Three to six bosons of nucleon mass with a two-Yukawa force: energy bounds

N bosons of nucleon mass move in the three-dimensional continuum at zero total momentum, with H = Σpᵢ²/2m + Σv(rᵢⱼ) and
v(r) = 2000 exp(−4r)/r − 122 exp(−0.7r)/r.
Energies are in MeV and lengths in fm, with ħ²/m = 41.47. N = 3 and 4 model the triton and ⁴He, whose spin and isospin allow a symmetric function of space; N = 5 and 6 are not nuclei. Bound the ground-state energy E for N = 3 to 6, and decide which clusters are stable.

Bounds and ranges are rounded outwards (lower ends down, upper ends up), with pair levels rounded down, and ⟨h⟩ and its terms up. Percentages come from the printed numbers, and those after ≤ are rounded up.

Pair bounds. E is at least the number of pairs times the lowest level of h = −a∇² + v. Dropping each pair's overall motion gives a = 41.47/(N − 1); the Hall–Post identity Σ(pᵢ − pⱼ)² = NΣpᵢ² − (Σpᵢ)² drops nothing and gives a = 82.94/N. From above, exp(−Σrᵢⱼ²/2Ns) gives each pair ⟨h⟩ = 3a/4s + ⟨v⟩. Percentages are gaps to the best upper bound, relative to its size.

N = 3. With a = 20.735, E ≥ 3 × (−2.933) = −8.799 (206%); with a ≈ 27.65, E ≥ 3 × (−1.427) = −4.281 (49%, 0.03 s). No s was found that makes ⟨h⟩ negative.

N = 4. With a ≈ 13.82, E ≥ 6 × (−5.52) = −33.12 (192%); with a = 20.735, E ≥ 6 × (−2.94) = −17.64 (56%, 0.02 s). No s was found that makes ⟨h⟩ negative.

N = 5. With a ≈ 10.37, E ≥ 10 × (−7.51) = −75.10 (185%); with a = 16.588, E ≥ 10 × (−4.31) = −43.10 (64%, 0.02 s). At s = 18.5, E ≤ 10 × (0.6725 − 0.6993) = −0.2680; a function of Σrᵢⱼ² reaches −0.5168.

N = 6. With a = 8.294, E ≥ 15 × (−9.08) = −136.20 (186%); with a ≈ 13.82, E ≥ 15 × (−5.52) = −82.80 (74%, 0.03 s). At s = 14.7, E ≤ 15 × (0.7053 − 0.8592) = −2.3085; a function of Σrᵢⱼ² reaches −2.4749.

Upper bounds from sums of K Gaussians exp(−Σcᵢⱼrᵢⱼ²), symmetrized as needed:
system | K | E ≤ | gap to the best lower bound | time
N = 3 | 4 | −2.564 | 60% | 0.2 s
N = 3 | 12 | −2.879 | 49% | 0.5 s
N = 3 | 32 | −2.880 | 49% | 4.9 s
N = 4 | 4 | −10.89 | 60% | 0.6 s
N = 4 | 10 | −11.26 | 56% | 2.7 s
N = 4 | 24 | −11.33 | 56% | 21 s
N = 5 | 1 | −0.26 | 163% | 0.05 s
N = 5 | 2 | −21.71 | 81% | 1.4 s
N = 5 | 6 | −26.03 | 65% | 11 s
N = 5 | 14 | −26.36 | 64% | 63 s
N = 6 | 1 | −2.30 | 169% | 0.5 s
N = 6 | 2 | −37.90 | 94% | 18 s
N = 6 | 4 | −44.25 | 81% | 65 s
N = 6 | 7 | −47.57 | 74% | 179 s
Bases with ⟨H⟩ ≥ 0 are left out. Temple's inequality is not used, as it needs ⟨H²⟩, which for this potential and these states was not available in closed form.

Uncertified moments, in h's lowest level / in the last trial state:
N | ⟨T⟩ | rms r | R: probability of r < R
3 | 13.63 / 11.88 | 4.708 / 4.839 | 1.7: 0.099 / 0.077; 3.5: 0.502 / 0.438; 8.7: 0.950 / 0.952
4 | 34.96 / 28.44 | 3.428 / 3.730 | 1.5: 0.107 / 0.075; 2.7: 0.489 / 0.376; 6: 0.950 / 0.936
5 | 64.59 / 49.14 | 2.897 / 3.339 | 1.4: 0.110 / 0.071; 2.4: 0.499 / 0.344; 4.9: 0.949 / 0.906
6 | 101.7 / 74.09 | 2.599 / 3.138 | 1.3: 0.100 / 0.062; 2.2: 0.497 / 0.307; 4.3: 0.950 / 0.874
Dividing ⟨h⟩'s excess by h's even-parity gap bounds the chance that a pair is outside that level: (−0.9600 + 1.427)/1.427 ≤ 33% for N = 3, (−1.888 + 2.94)/2.94 ≤ 36% for N = 4, (−2.636 + 4.31)/4.31 ≤ 39% for N = 5 and (−3.171 + 5.52)/5.52 ≤ 43% for N = 6.

Results. Two particles have energy in [−0.13129, −0.13128] MeV. For N = 3, −4.281 ≤ E ≤ −2.880: it is 2.7 to 4.2 MeV below its lowest break-up threshold. For N = 4, −17.64 ≤ E ≤ −11.33: it is 7.0 to 14.8 MeV below its lowest break-up threshold. For N = 5, −43.10 ≤ E ≤ −26.36: it is 8 to 32 MeV below its lowest break-up threshold. For N = 6, −82.80 ≤ E ≤ −47.57: it is 4.4 to 57 MeV below its lowest break-up threshold.